Stark shift of SCl₂ at 30 kV/cm

Treat SCl₂ as a rigid rotor with principal axes a, b and c, ignoring nuclear spin. Its calculated dipole (B3LYP/def2-TZVPPD) is 0.42 D along the b axis. With no angular momentum about the field, a state is a function of the field's direction n = (x, y, z) in the frame (a, b, c). In GHz, with its rounded rotational constants, a coupling of 0.5034 per D·kV/cm and L = −i n×∇ on the unit sphere,

H = 14.7 L_x² + 2.79 L_y² + 2.35 L_z² − 6.34y.

Bound its lowest eigenvalue E, and how well 30 kV/cm orients the dipole. All claims are about this model, not about experiment.

Bounds, including derived ones and any figure marked "at least", are rounded outwards (lower ones down, upper ones up). Gaps and percentages come from the printed bounds.

The field term alone gives E ≥ −6.34. To use the kinetic energy, take Barta's bound E ≥ min Hψ/ψ with ψ = exp(k·n). The linear part of this local energy is (17.05k_y − 6.34)y, when k_x = k_z = 0, and the rest is −14.7(n×k)_x² − 2.79(n×k)_y² − 2.35(n×k)_z². Cancelling the linear part, with k ≈ (0, 0.372, 0), proves E ≥ −2.04. The better choice k = (0, 0.3, 0) has

Hψ/ψ ≈ −1.225y − 0.2115x² − 1.323z².

Add 1.324(x² + y² + z² − 1), which is zero, and complete the squares:

1.113x² + 1.324(y − 0.4626)² + 0.001z² − 1.6074.

Done in exact fractions, this gives E ≥ −1.608.

From above, k = (0, 0.36, 0) has |⟨n⟩| = coth 2|k| − 1/(2|k|) = 0.232095, with |k| = 0.360000, and energy (0.232095/0.360000)(8.525·0.36² − 6.34·0.36). Hence E ≤ −0.7591.

For a convergent ladder, keep the spherical harmonics up to J, and within the rest replace the field term by its minimum, −6.34. That lowers H and leaves only shell J + 1 coupled; higher shells lie above 2.35(J + 2)(J + 3) − 6.34. At J = 0 the coupled levels solve E = −6.34²/[3(10.710 − E)], the rest of shell 1 lies at −1.200 and 11.150, and the bound is the least of all these.

J | lower | Ritz (upper) | gap/|E| | time
0 | −1.3 | 0 | 170% | 4 ms
1 | −0.771 | −0.752 | 2.5% | 5 ms
2 | −0.76496 | −0.76483 | 0.017% | 6 ms
3 | −0.76493793 | −0.76493759 | 4.4×10⁻⁵% | 8 ms
4 | −0.76493789 | −0.76493788 | 1.3×10⁻⁶% | 7 ms

So the exponentials miss E by 110% from below and 0.76% from above, and the ladder passes them at J = 0 and J = 2. Second-order perturbation theory, −(6.34²/17.05)/3 = −0.7858, is too low by at least 0.020. Harmonic libration about the field, with quanta 5.459 and 13.65, gives half their sum less 6.34, or 3.2145, too high by at least 3.9.

E is concave in the field, and its slope against the relative field is −6.34⟨cos⟩, for the angle between dipole and field. At 29.7 and 30.3 kV/cm it is at least −0.75011 and −0.77991, against at most −0.76493 midway. So (−0.75011 + 0.76493)/0.01 ≤ 6.34⟨cos⟩ ≤ (−0.76493 + 0.77991)/0.01, and for SCl₂ ⟨cos⟩ lies in [0.2337, 0.2363]. The next eigenvalue of this H, 5.14 above E without a field, lies in [4.772898, 4.772899] by the last row's matrices, which is 5.53783 to 5.53784 above it.

Gaps and ratios use the printed bounds unless stated. Intermediate decimals and uncertified values are each rounded from full precision, but the libration estimate uses the printed ones. The comparisons with E use the table's best bounds, which are tighter than the worked exponentials'.